A sum of squares for free fermions on a graph of six sites and twelve bonds

The c are fermion operators, and n = c†c. There are N particles. Enclose the lowest eigenvalue E₀ of
  (a) H = n₂ + n₃ + n₄ + (c†₁c₂ + c†₁c₃ + c†₁c₄ + c†₂c₃ + c†₂c₄ + c†₂c₅ + c†₂c₆ + c†₃c₄ + c†₃c₅ + c†₃c₆ + c†₄c₅ + c†₄c₆ + h.c.); N = 2
  (b) H = (2c†₁c₂ + 2c†₁c₃ + 2c†₁c₄ − 3c†₂c₃ − 3c†₂c₄ + 2c†₂c₅ + 2c†₂c₆ − 3c†₃c₄ + 2c†₃c₅ + 2c†₃c₆ + 2c†₄c₅ + 2c†₄c₆ + h.c.); N = 4

Bounds are rounded outwards (lower ones down, upper ones up). Unless stated otherwise, percentages come from the rounded numbers as printed.

(a) The aim is to write the energy as a constant plus squares A†A, whose means cannot be negative. H is unchanged by complex conjugation and the site permutations (1 5 6), (1 5), (2 3) and (2 4). Average the ground state over the group that these generate, and write ≃ between operators that then have equal means. Then H ≃ 3n₂ + 18c†₁c₂ + 6c†₂c₃. Take
  A₁ = 2c₁ + 3c₂ + 3c₃ + 3c₄ + 2c₅ + 2c₆
    A₁†A₁ = 4n₁ + 9n₂ + 9n₃ + 9n₄ + 4n₅ + 4n₆ + (6c†₁c₂ + 6c†₁c₃ + 6c†₁c₄ + 4c†₁c₅ + 4c†₁c₆ + 9c†₂c₃ + 9c†₂c₄ + 6c†₂c₅ + 6c†₂c₆ + 9c†₃c₄ + 6c†₃c₅ + 6c†₃c₆ + 6c†₄c₅ + 6c†₄c₆ + 4c†₅c₆ + h.c.) ≃ 12n₁ + 27n₂ + 108c†₁c₂ + 24c†₁c₅ + 54c†₂c₃
  A₂ = 2c†₁ − c†₂ − c†₃ − c†₄ + 2c†₅ + 2c†₆
    A₂†A₂ = 15 − 4n₁ − n₂ − n₃ − n₄ − 4n₅ − 4n₆ + (2c†₁c₂ + 2c†₁c₃ + 2c†₁c₄ − 4c†₁c₅ − 4c†₁c₆ − c†₂c₃ − c†₂c₄ + 2c†₂c₅ + 2c†₂c₆ − c†₃c₄ + 2c†₃c₅ + 2c†₃c₆ + 2c†₄c₅ + 2c†₄c₆ − 4c†₅c₆ + h.c.) ≃ 15 − 12n₁ − 3n₂ + 36c†₁c₂ − 24c†₁c₅ − 6c†₂c₃
Let W = A₁†A₁ + A₂†A₂, and compare it with the energy term by term:
operator | coefficient in W | in 8H
c†₁c₂ | 108 + 36 = 144 | 144
c†₂c₃ | 54 − 6 = 48 | 48
n₂ | 27 − 3 = 24 | 24
n₁ | 12 − 12 = 0 | 0
c†₁c₅ | 24 − 24 = 0 | 0
1 | 15 | 0
So 8H ≃ W − 15. As ⟨W⟩ ≥ 0, E₀ ≥ −15/8 = −1.875.

For an upper bound, take the product (unnormalized; a ket lists its sites' occupations, and its own creation operators stand in the order of those sites):
  3|1000⟩ − 2|0100⟩ − 2|0010⟩ + 3|0001⟩ on sites 1, 2, 4 and 6, with ⟨c†₁c₂⟩ = ⟨c†₁c₄⟩ = ⟨c†₂c₆⟩ = ⟨c†₄c₆⟩ = −3/13, ⟨c†₂c₄⟩ = ⟨n₂⟩ = ⟨n₄⟩ = 2/13
  2|10⟩ − 3|01⟩ on sites 3 and 5, with ⟨c†₃c₅⟩ = −6/13, ⟨n₃⟩ = 4/13
The blocks are created one after another. Between two of them, hopping has mean 0, and densities are independent. This gives 8·(−3/13) + 2·(2/13) + 2·(−6/13) = −32/13 from the hopping and 2·(2/13) + 4/13 = 8/13 from the site terms. So ⟨H⟩ = −24/13 ≤ −1.8461.

Hence −1.875 ≤ E₀ ≤ −1.8461, a gap of 1.2% of the energy that the trial state gains by hopping (2.462). Numerically (uncertified) E₀ ≈ −1.8541, so the lower bound has 72% of the slack. Of the unrounded lower bound's slack in the ground state, in shares rounded to add up, the squares in turn hold 28%, 72%.

(b) Average as before. Then H ≃ 36c†₁c₂ − 18c†₂c₃. Take
  A₁ = 2c₁ + c₂ + c₃ + c₄ + 2c₅ + c₆
    A₁†A₁ = 4n₁ + n₂ + n₃ + n₄ + 4n₅ + n₆ + (2c†₁c₂ + 2c†₁c₃ + 2c†₁c₄ + 4c†₁c₅ + 2c†₁c₆ + c†₂c₃ + c†₂c₄ + 2c†₂c₅ + c†₂c₆ + c†₃c₄ + 2c†₃c₅ + c†₃c₆ + 2c†₄c₅ + c†₄c₆ + 2c†₅c₆ + h.c.) ≃ 9n₁ + 3n₂ + 30c†₁c₂ + 16c†₁c₅ + 6c†₂c₃
  A₂ = 12c†₁ − 7c†₂ − 7c†₃ − 7c†₄ + c†₅
    A₂†A₂ = 292 − 144n₁ − 49n₂ − 49n₃ − 49n₄ − n₅ + (84c†₁c₂ + 84c†₁c₃ + 84c†₁c₄ − 12c†₁c₅ − 49c†₂c₃ − 49c†₂c₄ + 7c†₂c₅ − 49c†₃c₄ + 7c†₃c₅ + 7c†₄c₅ + h.c.) ≃ 292 − 145n₁ − 147n₂ + 546c†₁c₂ − 24c†₁c₅ − 294c†₂c₃
  (Σn − 4) ≃ −4 + 3n₁ + 3n₂, whose mean is 0
Let W = A₁†A₁ + A₂†A₂ + 48(Σn − 4):
operator | in W | in 16H
c†₁c₂ | 30 + 546 = 576 | 576
c†₂c₃ | 6 − 294 = −288 | −288
n₁ | 9 − 145 + 48·3 = 8 | 0
c†₁c₅ | 16 − 24 = −8 | 0
n₂ | 3 − 147 + 48·3 = 0 | 0
1 | 292 + 48·(−4) = 100 | 0
So 16H ≃ W − 100 − 8n₁ + 8c†₁c₅. As ⟨W⟩ ≥ 0 and products of n's have means in [0, 1] and the other terms in [−½, ½], E₀ ≥ (−100 − 8 − 4)/16 = −7.

For an upper bound, take the state:
  4|111010⟩ − 4|111001⟩ + 3|110110⟩ − 3|110101⟩ + 4|110011⟩ − |101110⟩ + |101101⟩ − 3|101011⟩ − |100111⟩ + 4|011011⟩ + 3|010111⟩ − |001111⟩ on sites 1, 2, 3, 4, 5 and 6, with ⟨c†₁c₂⟩ = ⟨c†₁c₃⟩ = ⟨c†₁c₄⟩ = ⟨c†₂c₅⟩ = ⟨c†₂c₆⟩ = ⟨c†₃c₅⟩ = ⟨c†₃c₆⟩ = ⟨c†₄c₅⟩ = ⟨c†₄c₆⟩ = −15/104, ⟨c†₂c₃⟩ = −21/104, ⟨c†₂c₄⟩ = 1/13, ⟨c†₃c₄⟩ = 3/8
This gives 36·(−15/104) − 6·(−21/104) − 6·(1/13) − 6·(3/8) = −87/13 from the hopping. So ⟨H⟩ = −87/13 ≤ −6.6923.

Hence −7 ≤ E₀ ≤ −6.6923, a gap of 4.6% of the energy that the trial state gains by hopping (6.692). Numerically E₀ ≈ −6.7082, so the lower bound has 95% of the slack. The squares hold 14%, under 1%, and the leftover terms 86%.